Order of two Bloch levels at k = (0, 0, 1) in a body-centred tetragonal lattice with space group I4/m

A particle in the infinite continuum has H = −∇² + V, with

V = −0.4 C₁ + C₂ − 0.3 C₃
C₁ = cos x cos z + cos y cos z
C₂ = cos x cos y
C₃ = cos(2x + y) cos z + cos(x − 2y) cos z

The coordinates are the phases bᵢ·r of the conventional cell's reciprocal basis, so ∇² = ∂x² + ∂y² + 0.75∂z², with energies in units of ħ²b₁²/2m. Reciprocal vectors G = (h, j, l) have integer entries with h + j + l even, and |G|² = h² + j² + 0.75l².

At Bloch vector k = (0, 0, 1), sector A is even under (x, y, z) → (y, −x, −z) and (x, y, −z). Sector B is odd under (−x, −y, −z) and (−y, x, −z). Bound their lowest levels, E_A and E_B, and Δ = E_B − E_A.

Bounds are rounded outwards (lower ones down, upper ones up). Percentages, and bounds on Δ for this V, come from the printed numbers.

Term by term V ≥ −(0.4×2 + 1×1 + 0.3×2) = −2.4, and subdividing the cell proves V ≥ v = −1.03.

Sector A has symmetrized waves of kinetic energy 0.75, 1, 2.75, …, of which ten are needed.

function | kinetic energy t | mean square
f₁ = cos z | 0.75 | 1/2
f₂ = cos x + cos y | 1 | 1
f₃ = cos x cos y cos z | 2.75 | 1/8
f₄ = cos x cos 2z + cos y cos 2z | 4 | 1/2
f₅ = cos 2x cos z + cos 2y cos z | 4.75 | 1/2
f₆ = cos(2x + y) + cos(x − 2y) | 5 | 1
f₇ = cos(2x − y) + cos(x + 2y) | 5 | 1
f₈ = cos(2x + y) cos 2z + cos(x − 2y) cos 2z | 8 | 1/2
f₉ = cos 2x cos 2y cos z | 8.75 | 1/8
f₁₀ = cos(3x + y) cos z + cos(x − 3y) cos z | 10.75 | 1/2

C₁f₁ = (1/2) f₂ + (1/2) f₄
C₂f₁ = f₃
C₃f₁ = (1/2) f₆ + (1/2) f₈
Vf₁ = −0.2 f₂ + f₃ − 0.2 f₄ − 0.15 f₆ − 0.15 f₈
C₁f₂ = f₁ + 2 f₃ + (1/2) f₅
C₂f₂ = (1/2) f₂ + (1/4) f₆ + (1/4) f₇
C₃f₂ = f₃ + (1/2) f₅ + f₉ + (1/2) f₁₀
Vf₂ = −0.4 f₁ + 0.5 f₂ − 1.1 f₃ − 0.35 f₅ + 0.25 f₆ + 0.25 f₇ − 0.3 f₉ − 0.15 f₁₀

So f₁ has energy θ = 0.75, and squared couplings (after normalization) w₂ = 0.2²×2 = 0.08, w₃ = 1²/4 = 0.25, w₄ = 0.2² = 0.04, w₆ = 0.15²×2 = 0.045 and w₈ = 0.15² = 0.0225. Orthogonal to f₁ and f₂, H ≥ t + v ≥ 2.75 − 1.03 = 1.72. So E = 0.498 is a lower bound if the Schur complement of H − E on f₁ and f₂ is nonnegative. Each other function lowers that by at most the product of its couplings over t + v − E, which leaves 1/2 × [[a, b], [b, c]], with
a = 0.252 − 0.25/1.222 − 0.04/2.472 − 0.045/3.472 − 0.0225/6.472 ≥ 0.0147
c = 2.004 − 0.3025/1.222 − 0.1225/3.222 − 0.25/3.472 − 0.0225/7.222 − 0.0225/9.222 ≥ 1.6408
|b| = |−0.4 + 0.275/1.222 + 0.075/3.472| ≤ 0.1534
As a > 0 and ac ≥ b², E_A ≥ 0.498. From above, f₁ + u f₂ has energy (0.75 − 0.8 u + 3 u²)/(1 + 2 u²), and u = 0.24 gives E_A ≤ 0.656.

Sector B starts at t = 0.75, 2.75, 4, …, of which nine are needed.

function | t | mean square
g₁ = sin z | 0.75 | 1/2
g₂ = cos x cos y sin z | 2.75 | 1/8
g₃ = cos x sin 2z + cos y sin 2z | 4 | 1/2
g₄ = cos 2x sin z + cos 2y sin z | 4.75 | 1/2
g₅ = cos(2x + y) sin 2z + cos(x − 2y) sin 2z | 8 | 1/2
g₆ = cos(2x − y) sin 2z + cos(x + 2y) sin 2z | 8 | 1/2
g₇ = cos 2x cos 2y sin z | 8.75 | 1/8
g₈ = cos 3x sin 2z + cos 3y sin 2z | 12 | 1/2
g₉ = cos(3x + 2y) sin 2z + cos(2x − 3y) sin 2z | 16 | 1/2

C₁g₁ = (1/2) g₃
C₂g₁ = g₂
C₃g₁ = (1/2) g₅
Vg₁ = g₂ − 0.2 g₃ − 0.15 g₅
C₁g₂ = (1/4) g₃ + (1/8) g₅ + (1/8) g₆
C₂g₂ = (1/4) g₁ + (1/4) g₄ + (1/4) g₇
C₃g₂ = (1/8) g₃ + (1/8) g₆ + (1/8) g₈ + (1/8) g₉
Vg₂ = 0.25 g₁ − 0.1375 g₃ + 0.25 g₄ − 0.05 g₅ − 0.0875 g₆ + 0.25 g₇ − 0.0375 g₈ − 0.0375 g₉

Here θ = 0.75, and w₂ = 1²/4 = 0.25, w₃ = 0.2² = 0.04 and w₅ = 0.15² = 0.0225. Keeping g₁ and g₂, with E = 0.617 below 4 − 1.03:
a = 0.133 − 0.04/2.353 − 0.0225/6.353 ≥ 0.1124
c = 0.53325 − (121/6400)/2.353 − 0.0625/3.103 − (13/1280)/6.353 − 0.015625/7.103 − (9/6400)/10.353 − (9/6400)/14.353 ≥ 0.501
|b| = |0.25 − 0.0275/2.353 − 0.0075/6.353| ≤ 0.2372
As a > 0 and ac ≥ b², E_B ≥ 0.617. From above, g₁ + u g₂ has energy (0.75 + 0.5 u + 0.6875 u²)/(1 + 0.25 u²), and u = −0.47 gives E_B ≤ 0.632.

So far −0.039 ≤ Δ ≤ 0.134, which leaves the order open. Now let P project on a sector's n functions of least kinetic energy, listed above or not. Ritz's upper bound ignores the rest. Schur's lower bound keeps the couplings to them, but lowers V to −1.03 among them. Aronszajn's lowers W = V + 1.03 ≥ 0 to WP(PWP)⁻¹PW, and also bounds the second level, which Temple's inequality needs.

sector | n | Ritz (upper) | Schur | Aronszajn | Temple | (upper − best lower)/splitting | time
A | 1 | 0.75 | −0.14 | −0.06 | no bound | 1595% | 6 ms
A | 3 | 0.590 | 0.564 | 0.565 | 0.476 | 49% | 5 ms
A | 7 | 0.5735 | 0.5700 | 0.5701 | 0.5451 | 6.7% | 5 ms
A | 16 | 0.57056 | 0.57044 | 0.57045 | 0.56891 | 0.22% | 7 ms
A | 37 | 0.57045596 | 0.57045572 | 0.57045572 | 0.57044922 | 0.00047% | 10 ms
B | 1 | 0.75 | 0.52 | 0.55 | 0.52 | 394% | 5 ms
B | 3 | 0.6275 | 0.6197 | 0.6203 | 0.6107 | 14% | 5 ms
B | 7 | 0.62178 | 0.62116 | 0.62117 | 0.61950 | 1.2% | 5 ms
B | 17 | 0.6212406 | 0.6212383 | 0.6212383 | 0.6212228 | 0.0045% | 6 ms
B | 40 | 0.62123848 | 0.62123843 | 0.62123843 | 0.62123803 | 9.8×10⁻⁵% | 9 ms

Hence 0.05078247 ≤ Δ ≤ 0.05078276, and A is lower. Among all the levels at this k (uncertified), E_A is band 2 and E_B is band 3.

First-order perturbation theory gives Δ = 0, missing the splitting. Second order gives 0.75 − 0.08/0.25 − 0.25/2 − 0.04/3.25 − 0.045/4.25 − 0.0225/7.25 ≈ 0.2790 for A, which is provably too low, by about 574% of |Δ|. For B it gives 0.75 − 0.25/2 − 0.04/3.25 − 0.0225/7.25 ≈ 0.6096, which is provably too low, by about 23% of |Δ|.

By Hellmann–Feynman, ⟨C⟩ is a level's slope in that term's amplitude. Every term has mean 0 in f₁ and g₁. The means in the converged states are uncertified, and the last column is proved.

term | mean in state A | in state B | Δ without the term
C₁ | 0.28 | 0.03 | [0.0113, 0.0114]
C₂ | −0.16 | −0.23 | [0.219, 0.220]
C₃ | 0.04 | 0.01 | [0.0546, 0.0547]